Exactly solvable pieces for the SU(4) Heisenberg model on the triangle-decorated face-centred cubic lattice, J = (1, 1)

SU(4) spins, each with four colours, sit on the infinite face-centred cubic lattice with an extra site joined to both ends of every bond. Its 3D cell has seven sites (A, B1 to B6), and A(1,0,0) is A shifted by (1,0,0) cells. Each cell's 18 bonds form two symmetry classes:
class 1, J₁ = 1: A–A(1,0,0), A–A(0,1,0), A–A(0,0,1), A–A(1,−1,0), A–A(1,0,1), A–A(0,1,1) (original bonds, making a connected net)
class 2, J₂ = 1: A–B1, A–B1(0,−1,−1), A–B2, A–B2(0,−1,0), A–B3, A–B3(−1,0,−1), A–B4, A–B4(−1,1,0), A–B5, A–B5(0,0,1), A–B6, A–B6(1,0,0) (making a connected net)
H = Σ J Pᵢⱼ counts each bond once, and Pᵢⱼ swaps two sites' colours. Bound the ground-state energy per site, e.

Decimal bounds are rounded outwards (lower ones down, upper ones up). Gaps and percentages come from the printed numbers.

Let pₖ be the mean of ⟨P⟩ over class k. The classes have 6/7 and 12/7 bonds per site, so e = (6/7)p₁ + (12/7)p₂. An operator inequality on a small piece, averaged over its symmetry copies, constrains p₁ and p₂ in any state. Minimizing e under such constraints gives a lower bound. A piece's sites are numbered as listed. The sum C of all swaps within a set equals Σ (column − row) over the boxes of its Young diagram, which has at most four rows, and subsets' diagrams combine by the Littlewood–Richardson rule. Diagrams are given by row lengths, in the order of the C terms.

Single bonds allow −1 ≤ p₁, p₂ ≤ 1, so e ≥ −18/7, with the optimum p = (−1, −1).

Stars.
(a) On the twelve-arm star {A, B1, B2, B3, B4, B5, B6, B2(0,−1,0), B5(0,0,1), B6(1,0,0), B1(0,−1,−1), B3(−1,0,−1), B4(−1,1,0)}, P₁₂+P₁₃+P₁₄+P₁₅+P₁₆+P₁₇+P₁₈+P₁₉+P₁,₁₀+P₁,₁₁+P₁,₁₂+P₁,₁₃ = C(1…13) − C(2…13) has minimum −3, at [4³,1] [4³] (C = 3, 6), [5,4,3,1] [5,4,3] (C = 6, 9), [5,5,2,1] [5,5,2] (C = 9, 12) and others, and next −2. Its twelve bonds of class 2 give 12p₂ ≥ −3, which the last optimum's −12 violates.
(b) On the 24-arm star {A, B1, B2, B3, B4, B5, B6, A(1,0,0), A(−1,0,0), A(0,1,0), A(0,−1,0), A(0,0,1), A(0,0,−1), B2(0,−1,0), B5(0,0,1), B6(1,0,0), A(1,−1,0), A(−1,1,0), A(1,0,1), A(−1,0,−1), A(0,1,1), A(0,−1,−1), B1(0,−1,−1), B3(−1,0,−1), B4(−1,1,0)}, the sum of the 24 swaps = C(1…25) − C(2…25) has minimum −3, at [8³,1] [8³] (C = 57, 60), [9,8,7,1] [9,8,7] (C = 60, 63), [9,9,6,1] [9,9,6] (C = 63, 66) and others, and next −2. Its twelve class-1 and twelve class-2 bonds give 12p₁ + 12p₂ ≥ −3, which the last optimum's −24 violates.
By (a) and (b), e = (1/14)(12p₂) + (1/14)(12p₁ + 12p₂) ≥ −3/14 − 3/14 = −3/7, now at p = (0, −1/4).

Simplices gain nothing, as p = (0, −1/4) still satisfies both inequalities kept for these pieces: 3p₁ ≥ −3, from equal weights on the triangle {A, A(1,0,0), A(0,0,−1)}; and p₁ + 2p₂ ≥ −3, from equal weights on the triangle {A, B1, A(0,1,1)}.

Complete multipartite pieces.
(c) On the complete bipartite graph of 2 + 4 sites {A, A(1,0,0), A(0,1,0), A(0,0,−1), B6(1,0,0), A(1,−1,0)}, P₁₃+P₁₄+P₁₅+P₁₆+P₂₃+P₂₄+P₂₅+P₂₆ = C(1…6) − C(3…6) − C(1,2) has minimum −4, at [2,2,1,1] [2,2] [1,1] (C = −5, 0, −1), [3,1³] [3,1] [1,1] (C = −3, 2, −1), [2,2,1,1] [2,1,1] [2] (C = −5, −2, 1) and others, and next −3. Its bonds 1–3, 1–4, 1–6, 2–3, 2–4, 2–6 (class 1) and 1–5, 2–5 (class 2) give 6p₁ + 2p₂ ≥ −4, which the last optimum's −1/2 satisfies.
They gain nothing, as p = (0, −1/4) still satisfies all 5 inequalities kept for these pieces. The others aren't listed here.

Pieces with weighted inner bonds gain nothing, as p = (0, −1/4) still satisfies all 17 inequalities kept for these pieces, which aren't listed here.

Trial states give upper bounds.
A group of n sites, antisymmetrized in n colours, has P = −1 inside. Between groups of n and m sites with s colours in common, ⟨P⟩ = s/(nm).
Colour {A, A(0,0,1), B5(0,0,1)} with 1,2,3, {B1} with 4, {B2} with 4, {B3} with 4, {B4} with 4, {B5} with 4, {B6} with 4, {B1(0,0,1)} with 4, {B2(0,0,1)} with 4, {B3(0,0,1)} with 4, {B4(0,0,1)} with 4 and {B6(0,0,1)} with 4, and repeat by (1,0,0), (1,−1,1) and (0,1,1). Then p₁ = (−1 + 11 × 1/3)/12 = 2/9 and p₂ = (2 × (−1) + 22 × 0)/24 = −1/12, so e ≤ 1/21 < 0.0477.
Colour {A, B3, B5, B1(0,−1,−1)} with 1,2,3,4, {B2} with 1, {B4} with 1 and {B6} with 1, and repeat in every cell. Then p₁ = 1/4 and p₂ = (3 × (−1) + 9 × 1/4)/12 = −1/16, so e ≤ 3/28 < 0.1072.
Random colours have e = 9/14, and the first state gains 25/42 on that.

Each row keeps the pieces above it, except in the last column. Gaps run from the exact fractions above to the 1/21 of the first state, relative to that gain.
pieces added | inequalities kept for these pieces (the strongest for each left side) | e ≥ | gap | e ≥ from these and single bonds
single bonds | 4 | −2.5715 | 440% | −2.5715
stars | 3 | −0.4286 | 80% | −0.4286
simplices | 2 | −0.4286 | 80% | −2.5715
complete multipartite pieces | 5 | −0.4286 | 80% | −2.0000
pieces with weighted inner bonds | 17 | −0.4286 | 80% | −1.7143
The last column also rests on:
  −p₁ + 4p₂ ≥ −3, from weights 2 (1–2, 1–3) and −1 (2–3) on the triangle {B1, A, A(0,1,1)}
  17p₁ + 4p₂ ≥ −9, from weights 2 (1–3, 1–4, 1–5, 1–6, 1–7, 2–3, 2–4, 2–5, 2–6, 2–7) and 1 (1–2) on the 7-site piece {A, A(1,0,0), A(0,1,0), A(0,0,−1), B6(1,0,0), A(1,−1,0), A(1,0,1)}
  for complete multipartite pieces, e = (10/7)p₂ + (1/7)(6p₁ + 2p₂) ≥ −10/7 − 4/7 = −2
  for pieces with weighted inner bonds, e = (5/14)(−p₁ + 4p₂) + (1/14)(17p₁ + 4p₂) ≥ −15/14 − 9/14 = −12/7
Of the inequalities kept in all rows together, 20 aren't printed above, as no bound in the table needs them.

So −0.4286 ≤ e ≤ 0.0477. The first state leaves slack 2 in (a) and 14/3 in (b). Multiplied by 1/14 and 1/14, that is 30% and 70% of the gap of 10/21. With e ≤ 1/21, single bonds and the lettered inequalities force −0.556 ≤ p₁ ≤ 0.556; −0.250 ≤ p₂ ≤ 0.306.

Varying J₂ alone also uses:
  12p₁ ≥ −3, from equal weights on the twelve-arm star {A, A(1,0,0), A(−1,0,0), A(0,1,0), A(0,−1,0), A(0,0,1), A(0,0,−1), A(1,−1,0), A(−1,1,0), A(1,0,1), A(−1,0,−1), A(0,1,1), A(0,−1,−1)}
The bound is then a broken line:
J₂ | optimal p | e ≥
0 to 1/2 | (−1/4, 0) | −3/14
1/2 to 2 | (0, −1/4) | −(3/7)J₂